Bounding an observable with 2-RDM conditions: 6 electrons in 6 orbitals of [HC≡C···H···CN]⁻ with H1 1.09 Å from C2 and 1.76 Å from C5

The reacting complex [HC≡C···H···CN]⁻, with H1 1.09 Å from C2 and 1.76 Å from C5, in a straight line. It lies along z. Bond lengths in Å: C5–N 1.14. We keep 6 electrons in 6 localized RHF/6-31G orbitals, and freeze the other 22. Filled in the mean field: 1 = sp(C5), 2 = πx(C5–N), 3 = πy(C5–N). Empty: 4 = πx*(C5–N), 5 = πy*(C5–N), 6 = σ*(H1–C2).

H = Σ h_pq E_pq + ½ Σ (pq|rs)(E_pq E_rs − δ_qr E_ps), where E_pq = a_p†a_q + b_p†b_q, and a and b annihilate up and down electrons. Our bounds are for this finite model, defined by these rounded integrals, with h_pq = h_qp, (pq|rs) = (qp|rs) = (rs|pq) and all others zero. All energies are in millihartree.
h11 = −2359, h22 = −2396, h33 = −2396, h44 = −2101, h55 = −2101, h66 = −619, h16 = 271, h24 = −56, h35 = −56
(11|11) = 616, (11|22) = 384, (11|33) = 384, (11|44) = 459, (11|55) = 459, (11|66) = 382, (22|22) = 517, (22|33) = 475, (22|44) = 516, (22|55) = 479, (22|66) = 224, (33|33) = 517, (33|44) = 479, (33|55) = 516, (33|66) = 224, (44|44) = 553, (44|55) = 510, (44|66) = 258, (55|55) = 553, (55|66) = 258, (66|66) = 700
(12|12) = 28, (13|13) = 28, (14|14) = 59, (15|15) = 59, (16|16) = 44, (23|23) = 21, (24|24) = 151, (25|25) = 15, (26|26) = 2, (34|34) = 15, (35|35) = 151, (36|36) = 2, (45|45) = 22, (46|46) = 5, (56|56) = 5
(11|16) = −77, (11|24) = 117, (11|35) = 117, (22|16) = −52, (22|24) = −52, (22|35) = −45, (33|16) = −52, (33|24) = −45, (33|35) = −52, (44|16) = −68, (44|24) = −10, (44|35) = −11, (55|16) = −68, (55|24) = −11, (55|35) = −10, (66|16) = 62, (66|24) = 56, (66|35) = 56
(12|14) = 39, (12|26) = −7, (12|46) = −11, (13|15) = 39, (13|36) = −7, (13|56) = −11, (14|26) = −10, (14|46) = −16, (15|36) = −10, (15|56) = −16, (16|24) = −23, (16|35) = −23, (23|25) = −4, (23|34) = −4, (23|45) = 19, (24|35) = 121, (25|34) = 15, (25|45) = 1, (26|46) = 3, (34|45) = 1, (36|56) = 3

We want two-sided bounds on A = m1n4, a charge correlation of sp(C5) and πx*(C5–N), in the lowest singlet. Which conditions matter for it? The variational 2-RDM (two-electron reduced density matrix) lower bound, or bootstrap, is a semidefinite program. Its unknowns are the one- and two-body moments (expectation values), and it minimizes ⟨H⟩ under conditions that the true state meets. The moments that it finds, the minimizer, need not be those of any state. They can be taken real, and averaged over spin rotations and the changes of orbitals' signs that leave H unchanged. We start with the sum rules ⟨N⟩ = 6, ⟨E_pq N⟩ = 6⟨E_pq⟩ and ⟨S²⟩ = 0, and with ⟨O†O⟩ ≥ 0 for every O that removes two electrons (the P condition), adds two (Q) or moves one (G). To bound A, we minimize ⟨A⟩ or ⟨−A⟩ instead, with the ceiling ⟨H⟩ ≤ −7915.75, which is just above the energy of the trial state. At each step we try further conditions, going on to larger ones, up to a limit, if none gains much. We shortlist them by their results, and from that list keep the cheapest that narrows the range at least nine tenths as much as the best. Tables also give the gain in the energy bound.

For orbital 1, say, α1 = a1†a1, β1 = b1†b1, α1′ = 1 − α1, n1 = E11, m1 = 2 − n1, S1 is its spin, and z1, s1 and d1 project on zero, single and double occupation. A configuration lists the number of electrons in each orbital. We compare with a trial state, here the lowest singlet eigenvector, at −7915.752. Its main configurations, with their weights rounded down, are 222000 93.8%, 211110 2.1%, 202200 1.5%, 220020 1.5%, 022200 0.21%, 022020 0.21%. Numbers are computed in floating point unless they are called proved. Proved bounds are rounded outwards. Unproved energies and gains can be off by 1 in their last digit, as we round them so that they add up. Working uses the printed numbers, an expectation value given without working uses the unrounded moments, and a 0 may be a small number rounded.

The trial state has ⟨A⟩ = 0.0104. Adding λA to H, made Hermitian, would change its energy by λ⟨A⟩ − ½χλ² to second order, with χ = 0.07 per hartree. So actual states with a small extra energy g can shift ⟨A⟩ by about √(2χg). P, Q and G bound the energy by −7920.228, which is g = 4.478 below the ceiling, and that suggests a range of ±0.0250. Diagonalizing H + λA for all λ shows that actual singlet states within that g shift it by −0.0104 and +0.0414 at most.

Step 1. The range is 0.0000 to 0.0779, a width of 0.0779. We always look at the end that is further from the trial state's value. Here that is the upper end, the minimizer of ⟨−A⟩. We show a few of the moments, rounded, in units of 10⁻⁴. We mostly pick ones that differ a lot from the trial state's, or that A or a test below depends on.
moment | meaning | trial state | minimizer
m1 | holes in sp(C5) | 111 | 403
z1 | sp(C5) empty | 50 | 187
m1n4 | holes in sp(C5) times electrons in πx*(C5–N) | 104 | 779
m3n5 | holes in πy(C5–N) times electrons in πy*(C5–N) | 910 | 1199
n4n5 | electrons in πx*(C5–N) times electrons in πy*(C5–N) | 280 | 675
S1·S5 | spin correlation of sp(C5) and πy*(C5–N) | 1 | 25
E41² | a pair from sp(C5) to πx*(C5–N) | −914 | −1921
Against the trial state, the minimizer changes the terms of H that move no electrons by +23.87. Among the others, it saves most on moving a pair from sp(C5) to πx*(C5–N) (−5.94), then a pair from sp(C5) to πy*(C5–N) (−4.96), then two electrons from πx(C5–N) and πy(C5–N) to πx*(C5–N) and πy*(C5–N) (−4.03).
With K = n4 + n5 + n6 electrons excited, ⟨K(K − 1)⟩/⟨K⟩ would be 1 for double excitations alone. It is 1.10 in the trial state and 1.62 in the minimizer, whose excitations come in larger bunches.

To find the numbered tests, we scan thousands of simple inequalities at the minimizer, and pick a few that it breaks, favouring short ones with a large estimated gain. For contrast, we sometimes add one that it meets.

Erdahl's T2 condition is ⟨O†O + OO†⟩ ≥ 0 for any sum O of products of a creator followed by two annihilators. The three-body terms cancel. T2′ extends T2 by letting each of its two squares add its own single annihilators, on any of the same orbitals, to O.
(1) This tests the amplitude for moving two electrons from πx(C5–N) and πx*(C5–N) to πy(C5–N) and πy*(C5–N) with the T2′ operators u = E43a5, v = E52a5 and w = m3a2, writing (u,v) for ⟨u†v + vu†⟩.
(u,u) = ⟨n5 + ½ m3n4 − ½ m3n5 − ½ n4n5 − 2 S3·S4⟩ = 804 + ½(355) − ½(1199) − ½(675) − 2(51) = −57.5, which is already impossible
(v,v) = ⟨n5 − d5 − 2 S2·S5⟩ = 804 − 297 − 2(66) = 375
(w,w) = ⟨m3 + 2 z3⟩ = 686 + 2(201) = 1088
(u,v) = ⟨E52E34⟩ = −82
(u,w) = ⟨½ E52E34⟩ = ½(−82) = −41
(v,w) = ⟨−½ m3n5⟩ = −½(1199) = −599.5
For O = 4u + 2v + w, (O,O) = 16(−57.5) + 4(375) + 1088 + 16(−82) + 8(−41) + 4(−599.5) = −2370, which is impossible. The trial state gives 1297.

(2) The spin of πy*(C5–N) can couple to sp(C5) only while that holds one electron, and S1·S5 is −¾ in a singlet and ¼ in a triplet. So S1·S5 ≤ ¼ s1.
⟨¼ s1 − S1·S5⟩ = ¼(29) − 25 = −17.75, which is impossible. The trial state gives 2.1.

(3) An odd number of electrons in πy(C5–N), πx*(C5–N) and πy*(C5–N) leaves a net spin. With Y = m3 + n4 − n5 − 1 and T = S3 + S4 + S5, Y + 2Tz is odd, so its square is at least 1, and averaging over rotations gives 3Y² + 4T² ≥ 3.
⟨Y²⟩ = ⟨1 − m3 − n4 + 3 n5 + 2 z3 + 2 d4 + 2 d5 + 2 m3n4 − 2 m3n5 − 2 n4n5⟩ = 10000 − 686 − 894 + 3(804) + 2(201) + 2(322) + 2(297) + 2(355) − 2(1199) − 2(675) = 9434
⟨T²⟩ = ⟨¾ s3 + ¾ s4 + ¾ s5 + 2 S3·S4 + 2 S3·S5 + 2 S4·S5⟩ = ¾(284) + ¾(251) + ¾(211) + 2(51) + 2(−128) + 2(−101) = 203.5
⟨3Y² + 4T² − 3⟩ = 3(9434) + 4(203.5) − 30000 = −884, which is impossible. The trial state gives 667.

Braces limit O to some orbitals. Three sets in braces give the orbitals for each of O's three factors. Doublet or quartet limits O to that spin. We can ask that a few orbitals have a positive reduced density matrix, with only the electron numbers and spins that the other orbitals can complete. Its higher moments are new unknowns, shared with any other condition on those orbitals. The Brillouin conditions are ⟨[H, E_pq]⟩ = 0, which holds in any eigenstate.
A condition's cost is its number of Lagrange multipliers: one for an equation or inequality, and r(r + 1)/2 for each spin block with r rows, which makes 2034 for P, Q and G.
To search for good orbitals for a type of condition, we estimate the gains of many choices for the end that we look at, solve with up to three of the most promising, and list the best for that end. Other candidates may just take the orbitals of a numbered test. In all we solve with 15 conditions, and list 10.
condition | cost | energy gain | least ⟨A⟩ | greatest ⟨A⟩ | width
(2) alone | 1 | 0.043 | 0.0000 | 0.0770 | 0.0770
(1) alone | 1 | 0.084 | 0.0000 | 0.0727 | 0.0727
(1) with any coefficients | 6 | 0.086 | 0.0000 | 0.0726 | 0.0726
Brillouin conditions | 15 | 0.000 | 0.0000 | 0.0779 | 0.0779
(2) for every choice of orbitals | 30 | 0.122 | 0.0000 | 0.0769 | 0.0769
density matrix of {3,4,5} | 105 | 0.160 | 0.0000 | 0.0697 | 0.0697
T2′ on {1,4}†{1,5}{3,5} | 274 | 0.106 | 0.0000 | 0.0727 | 0.0727
quartet T2 on {2,3,4,5} | 300 | 0.905 | 0.0002 | 0.0567 | 0.0565
quartet T2 on {1,2,3,5}†{1,3,4}{2,3,4} | 300 | 0.654 | 0.0001 | 0.0616 | 0.0615
density matrices of {1,2,3}, {1,3,4} and {1,3,5} | 315 | 0.469 | 0.0000 | 0.0646 | 0.0646
The Brillouin conditions close 0% of the energy gap, and 0% of the range. We keep quartet T2 on {2,3,4,5}.

Step 2. We look at the upper end, the minimizer of ⟨−A⟩.
moment | meaning | trial state | minimizer
m1 | holes in sp(C5) | 111 | 318
z1 | sp(C5) empty | 50 | 141
m1n4 | holes in sp(C5) times electrons in πx*(C5–N) | 104 | 567
S1·S3 | spin correlation of sp(C5) and πy(C5–N) | −4 | −34
E42E53 | electrons from πx(C5–N) to πx*(C5–N) and from πy(C5–N) to πy*(C5–N) | −2810 | −3071
⟨K(K − 1)⟩/⟨K⟩ is 1.39, against 1.10 in the trial state.

(4) W = 3 S1·S3 + 2 S1·S2 vanishes unless sp(C5) has an unpaired electron. If only orbital 3 has one too, W ≥ −9/4, and if only 2 has, W ≥ −3/2. If both have, W is 5/4 in the quartet and −5/4 ± ½√7 in the doublets. So, rounding down, W ≥ −(21/8) s1.
⟨(21/8) s1 + 3 S1·S3 + 2 S1·S2⟩ = (21/8)(36) + 3(−34) + 2(−20) = −47.5, which is impossible. The trial state gives 12.6.

T1 is like T2, but for products of three annihilators.
(5) This tests the amplitude for moving two electrons from πx(C5–N) and πy(C5–N) to πx*(C5–N) and πy*(C5–N) with the T1 operators u = b1a4a5, v = b3a4a6 and w = b1a2a3.
(u,u) = ⟨β1α4α5 + β1′α4′α5′⟩ = ⟨½ m1 − ¼ m1n4 − ¼ m1n5 + ¼ n4n5 − ⅓ S1·S4 − ⅓ S1·S5 + ⅓ S4·S5⟩ = 23
(v,v) = ⟨β3α4α6 + β3′α4′α6′⟩ = ⟨½ m3 − ¼ m3n4 − ¼ m3n6 + ¼ n4n6 − ⅓ S3·S4 − ⅓ S3·S6 + ⅓ S4·S6⟩ = 224
(w,w) = ⟨β1α2α3 + β1′α2′α3′⟩ = ⟨1 − ½ m1 − ½ m2 − ½ m3 + ¼ m1m2 + ¼ m1m3 + ¼ m2m3 − ⅓ S1·S2 − ⅓ S1·S3 + ⅓ S2·S3⟩ = 9334
(u,v) = ⟨a6†b3†b1a5⟩ = ⟨⅓ E31E65 + ⅙ E61E35⟩ = 46
(u,w) = ⟨a4†a5†a3a2⟩ = ⟨⅙ E42E53 − ⅙ E52E43⟩ = −610
(v,w) = 0
For O = 15u − 3v + w, (O,O) = 225(23) + 9(224) + 9334 − 90(46) + 30(−610) − 6(0) = −5915, which is impossible. The trial state gives 4064.

A triangle inequality says that the probabilities of an occupation pattern on three spin orbitals and of its opposite have a nonnegative sum.
We solve with 15 conditions, and list 10.
condition | cost | energy gain | least ⟨A⟩ | greatest ⟨A⟩ | width
(5) alone | 1 | 0.152 | 0.0002 | 0.0539 | 0.0537
Brillouin conditions | 15 | 0.000 | 0.0002 | 0.0567 | 0.0565
T1 on {1,3,5} | 37 | 0.027 | 0.0002 | 0.0555 | 0.0553
density matrix of {1,2,3} | 105 | 0.183 | 0.0002 | 0.0551 | 0.0549
density matrix of {1,3,4} | 105 | 0.054 | 0.0002 | 0.0529 | 0.0527
(4) for every choice of orbitals | 120 | 0.166 | 0.0002 | 0.0561 | 0.0559
doublet T2 on {1,3,5}†{1,3}{2,4} | 300 | 0.203 | 0.0002 | 0.0511 | 0.0509
T1 on {1,3}{2,4}{3,5,6} | 308 | 0.261 | 0.0002 | 0.0519 | 0.0517
all triangle inequalities | 440 | 0.048 | 0.0002 | 0.0567 | 0.0565
T1 on {1,6}{2,4}{2,3,4,5,6} | 543 | 0.428 | 0.0002 | 0.0486 | 0.0484
We keep T1 on {1,6}{2,4}{2,3,4,5,6}.

Step 3. We look at the upper end, the minimizer of ⟨−A⟩.
moment | meaning | trial state | minimizer
m1 | holes in sp(C5) | 111 | 300
n4 | electrons in πx*(C5–N) | 619 | 814
m1n4 | holes in sp(C5) times electrons in πx*(C5–N) | 104 | 486
E41² | a pair from sp(C5) to πx*(C5–N) | −914 | −1835
E42E53 | electrons from πx(C5–N) to πx*(C5–N) and from πy(C5–N) to πy*(C5–N) | −2810 | −3002

The stability condition is ⟨[O†, [H, O]]⟩ ≥ 0 for every combination O of the E_pq, which keeps N and S and so can't lower the energy.
We solve with 16 conditions, and list 8.
condition | cost | energy gain | least ⟨A⟩ | greatest ⟨A⟩ | width
Brillouin conditions | 15 | 0.000 | 0.0002 | 0.0486 | 0.0484
density matrices of {1,3,5}, {2,3,4}, {2,3,5} and {3,4,5} | 420 | 0.142 | 0.0003 | 0.0473 | 0.0470
stability condition | 666 | 0.003 | 0.0002 | 0.0486 | 0.0484
doublet T2 on {1,3,5}†{2,4}{1,3,6} | 666 | 0.137 | 0.0002 | 0.0466 | 0.0464
T1 on {1,2,3,4,5} | 875 | 0.392 | 0.0003 | 0.0439 | 0.0436
doublet T2 on {1,3,5}†{1,4,5}{1,2,3,4,5} | 2016 | 0.140 | 0.0002 | 0.0454 | 0.0452
T2′ on {1,3,5,6}†{2,4}{1,3,5} | 2130 | 0.229 | 0.0003 | 0.0458 | 0.0455
all of T1 | 2695 | 0.791 | 0.0005 | 0.0403 | 0.0398
We keep all of T1.

Step 4. We look at the upper end, the minimizer of ⟨−A⟩.
moment | meaning | trial state | minimizer
m1 | holes in sp(C5) | 111 | 265
n4 | electrons in πx*(C5–N) | 619 | 785
m1n4 | holes in sp(C5) times electrons in πx*(C5–N) | 104 | 403
E41² | a pair from sp(C5) to πx*(C5–N) | −914 | −1761
E42E53 | electrons from πx(C5–N) to πx*(C5–N) and from πy(C5–N) to πy*(C5–N) | −2810 | −3015

We solve with 11 conditions, and list 6.
condition | cost | energy gain | least ⟨A⟩ | greatest ⟨A⟩ | width
Brillouin conditions | 15 | 0.000 | 0.0005 | 0.0403 | 0.0398
all triangle inequalities | 440 | 0.000 | 0.0005 | 0.0403 | 0.0398
stability condition | 666 | 0.000 | 0.0005 | 0.0403 | 0.0398
density matrix of {2,3,4,5} | 860 | 1.153 | 0.0025 | 0.0314 | 0.0289
T1 on {1,2,3,4,5} | 875 | 0.000 | 0.0005 | 0.0403 | 0.0398
T2 on {1,2,3,4,5}†{2}{1,3,4,5} | 1030 | 0.037 | 0.0005 | 0.0397 | 0.0392
We keep the density matrix of {2,3,4,5}.

Step 5. We look at the upper end, the minimizer of ⟨−A⟩.
moment | meaning | trial state | minimizer
m1 | holes in sp(C5) | 111 | 215
z1 | sp(C5) empty | 50 | 99
m1n4 | holes in sp(C5) times electrons in πx*(C5–N) | 104 | 314
S1·S6 | spin correlation of sp(C5) and σ*(H1–C2) | −3 | −9
E41² | a pair from sp(C5) to πx*(C5–N) | −914 | −1556

(6) The spin of sp(C5) can't pair fully with πx(C5–N), πy(C5–N) and σ*(H1–C2) at once. They have spin j ≤ 3/2, and its product with a spin ½ is at least −(j + 1)/2. So S1·(S2 + S3 + S6) ≥ −(5/4) s1.
⟨(5/4) s1 + S1·S2 + S1·S3 + S1·S6⟩ = (5/4)(16) + (−9) + (−10) + (−9) = −8, which is impossible. The trial state gives 4.1.

(7) An orbital that is empty or doubly occupied acts as a spin ½ (Anderson's pseudospin), which adding a pair flips. W = ¼[(n1 − 1)(n2 − 1) + (E12² + E21²)] is a product of the pseudospins of sp(C5) and πx(C5–N). It is ¼ or −¾ if neither is singly occupied, and otherwise 0. So W ≤ ¼(1 − s2).
⟨¼(1 − s2) − W⟩ = ⟨¼ m1 + ½ z2 − ¼ m1m2 − ½ E21²⟩ = ¼(215) + ½(173) − ¼(48) − ½(212) = 22.25, so it holds. The trial state gives 45.

We solve with 18 conditions, and list 10. From a long list like this one we also drop some at random, but never the best of all for that end.
condition | cost | energy gain | least ⟨A⟩ | greatest ⟨A⟩ | width
Brillouin conditions | 15 | 0.000 | 0.0025 | 0.0314 | 0.0289
T2 on {1,6}†{1,6}{2,4} | 172 | 0.051 | 0.0025 | 0.0304 | 0.0279
density matrix of {1,2,3,4} | 860 | 0.230 | 0.0029 | 0.0276 | 0.0247
density matrix of {1,2,3,6} | 860 | 0.071 | 0.0025 | 0.0307 | 0.0282
T1 on {1,2,3,4,5} | 875 | 0.000 | 0.0025 | 0.0314 | 0.0289
doublet T2 on {1,2,3}†{1,4,5}{2,3,4,5} | 1830 | 0.087 | 0.0026 | 0.0297 | 0.0271
T2′ on {1,2,3,4} | 2928 | 0.052 | 0.0025 | 0.0299 | 0.0274
quartet T2 | 4095 | 0.143 | 0.0027 | 0.0283 | 0.0256
T2 on {1,2,3,4,5,6}†{1,2,3,4,5}{1,2,3,4,5} | 13155 | 0.399 | 0.0031 | 0.0256 | 0.0225
T2′ on {1,2,3,4,5,6}†{1,2,4,5}{2,3,4,5} | 13155 | 0.383 | 0.0030 | 0.0255 | 0.0225
We keep T2 on {1,2,3,4,5,6}†{1,2,3,4,5}{1,2,3,4,5}.

Step 6. We look at the upper end, the minimizer of ⟨−A⟩.
moment | meaning | trial state | minimizer
m1 | holes in sp(C5) | 111 | 191
n4 | electrons in πx*(C5–N) | 619 | 687
m1n4 | holes in sp(C5) times electrons in πx*(C5–N) | 104 | 256
E41² | a pair from sp(C5) to πx*(C5–N) | −914 | −1409
E61E42 | electrons from sp(C5) to σ*(H1–C2) and from πx(C5–N) to πx*(C5–N) | 340 | 519

Three-positivity is ⟨O†O⟩ ≥ 0 for every O with terms of degree one and three, with the three-body moments as new unknowns.
We solve with 17 conditions, and list 10.
condition | cost | energy gain | least ⟨A⟩ | greatest ⟨A⟩ | width
Brillouin conditions | 15 | 0.000 | 0.0031 | 0.0256 | 0.0225
density matrices of {1,2,3}, {1,2,4}, {1,2,5} and {1,2,6} | 420 | 0.000 | 0.0031 | 0.0256 | 0.0225
all triangle inequalities | 440 | 0.000 | 0.0031 | 0.0256 | 0.0225
density matrix of {1,3,5,6} | 860 | 0.054 | 0.0033 | 0.0246 | 0.0213
three-positivity on {1,2,3} | 1094 | 0.000 | 0.0031 | 0.0256 | 0.0225
quartet T2 on {1,2,3,5,6} | 1275 | 0.000 | 0.0031 | 0.0256 | 0.0225
density matrices of {1,2,4,6} and {1,3,5,6} | 1720 | 0.119 | 0.0035 | 0.0236 | 0.0201
T2′ on {1,2,4,6} | 2928 | 0.014 | 0.0031 | 0.0255 | 0.0224
quartet T2 | 4095 | 0.009 | 0.0031 | 0.0255 | 0.0224
T2′ on {1,2,3,4,5}†{1,2,3,4,5}{1,2,4,5,6} | 19503 | 0.222 | 0.0036 | 0.0224 | 0.0188
We keep T2′ on {1,2,3,4,5}†{1,2,3,4,5}{1,2,4,5,6}.

For comparison, we add whole conditions to P, Q and G in place of ours.
condition | cost | energy gap | width | width with the Brillouin conditions too
all of T1 | 2695 | 2.393 | 0.0421 | 0.0421
all of T2′ | 30201 | 0.711 | 0.0203 | 0.0203

For the conditions that we kept, the Lagrange multipliers write A and −A as constants plus terms with nonnegative expectation values (sum-of-squares certificates, too long to print). Rounding them and the trial state, checking in exact arithmetic and rounding the result outwards proves 0.0036 ≤ ⟨A⟩ ≤ 0.0225.